Smearing bounds for an electron gas in four bands

Point charges Z fill space on a rigid background of charge density −3/(4πr_s³), with Coulomb forces, in Hartree units. We bound the ground-state energy per particle, ε, at r_s = 0.2, 1.5, 6 and 40.

Species | Fixed share | Z | Principal masses | Statistics
A | 0.4 | 1 | 1, 1, 5 | Fermi, two flavours
B | 0.2 | 1 | 2, 2, 10 | Fermi, eight flavours
C | 0.2 | 1 | 4, 4, 8 | Fermi, two flavours
D | 0.2 | 1 | 5 | Fermi, two flavours

Bounds are rounded outwards (lower ones down, upper ones up), and each species' trial energy is rounded up. Gaps come from the printed numbers.

Following Lieb and Narnhofer, smear each charge over a radius R, with a share Q(y) of it within yR. By Newton's theorem that lowers the repulsion, and with the self-energies Z²α/R added the electrostatic energy is positive. Here α = (1 + ∫₀¹Q²/y² dy)/2. The background costs ZβR²/(2r_s³) more, with β = ∫₀¹y² dQ. The best R = r_s∛(Zα/β) bounds the potential energy by −cZ^(5/3)/r_s, where c = (3/2)∛(α²β).

(a) The density ∝ y(1 + 4y²)(1 − y³) has Q = (63/83)y⁴ + (168/83)y⁶ − (36/83)y⁷ − (112/83)y⁹, so Q²/y² = (3969/6889)y⁶ + (21168/6889)y⁸ − (4536/6889)y⁹ + (28224/6889)y¹⁰ − (26208/6889)y¹¹ + (1296/6889)y¹² − (37632/6889)y¹³ + (8064/6889)y¹⁴ + (12544/6889)y¹⁶. Then 2α = 1 + 567/6889 + 2352/6889 − 2268/34445 + 28224/75779 − 2184/6889 + 1296/89557 − 2688/6889 + 2688/34445 + 12544/117113 = 20477268/16747159, and β = 42/83 + 126/83 − 28/83 − 1008/913 = 532/913. So ∛(α/β) = 1.016 and c ≤ 0.9025.

(b) The density ∝ y(1 + 4y) has Q = (5/21)y⁴ + (16/21)y⁵, so Q²/y² = (25/441)y⁶ + (160/441)y⁷ + (256/441)y⁸. Then 2α = 1 + 25/3087 + 20/441 + 256/3969 = 31060/27783, and β = 10/63 + 80/147 = 310/441. So ∛(α/β) = 0.9265 and c ≤ 0.9051.

(c) The density ∝ (1 + 4y²)(1 − y²)²/y has Q = (3/2)y² + (3/2)y⁴ − (7/2)y⁶ + (3/2)y⁸, so Q²/y² = (9/4)y² + (9/2)y⁴ − (33/4)y⁶ − 6y⁸ + (67/4)y¹⁰ − (21/2)y¹² + (9/4)y¹⁴. Then 2α = 1 + 3/4 + 9/10 − 33/28 − 2/3 + 67/44 − 21/26 + 3/20 = 25072/15015, and β = 3/4 + 1 − 21/8 + 6/5 = 13/40. So ∛(α/β) = 1.370 and c ≤ 0.9145.

The uniform ball has α = β = 3/5 and c = 9/10, the best of these. Ideal Fermi seas, with the masses' geometric mean, bound the kinetic energy by (0.4 × 0.35080 + 0.2 × 0.043850 + 0.2 × 0.074982 + 0.2 × 0.075578)/r_s² = 0.17920/r_s². From above, fermions take the best of a Fermi sea, a polarized one and a polarized determinant of Gaussians on a bcc lattice. The species are either mixed but independent, or apart in neutral domains, and the table has each one's energy per particle.

r_s | 0.2 | 1.5 | 6 | 40
ε ≥, (a) | −0.033 | −0.5221 | −0.1455 | −0.02246
ε ≥, (b) | −0.046 | −0.5238 | −0.1459 | −0.02252
ε ≥, (c) | −0.093 | −0.5301 | −0.1475 | −0.02276
ε ≥, uniform balls | −0.020 | −0.5204 | −0.1451 | −0.02239
A mixed | 7.173 (sea) | −0.0571 (sea) | −0.0552 (crystal) | −0.01328 (crystal)
B mixed | 0.298 (sea) | −0.1350 (polarized) | −0.0596 (crystal) | −0.01149 (crystal)
C mixed | 0.549 (sea) | −0.1836 (crystal) | −0.0664 (crystal) | −0.01188 (crystal)
D mixed | 0.550 (sea) | −0.1867 (crystal) | −0.0668 (crystal) | −0.01191 (crystal)
ε ≤, mixed | 3.149 | −0.1239 | −0.0606 | −0.01236
A apart | 13.986 (sea) | −0.0019 (sea) | −0.0625 (polarized) | −0.01730 (crystal)
B apart | 1.840 (sea) | −0.1363 (polarized) | −0.0878 (crystal) | −0.01879 (crystal)
C apart | 3.215 (sea) | −0.2261 (polarized) | −0.1027 (crystal) | −0.01969 (crystal)
D apart | 3.234 (sea) | −0.2309 (crystal) | −0.1037 (crystal) | −0.01974 (crystal)
ε ≤, apart | 7.253 | −0.1194 | −0.0838 | −0.01856
best gap/(0.9/r_s) | 70% | 66% | 41% | 17%

With each species in its own neutral domain, the kinetic bound becomes 0.37216/r_s², so ε ≥ 4.804 at r_s = 0.2. That exceeds the upper bound, so there they don't separate in that way.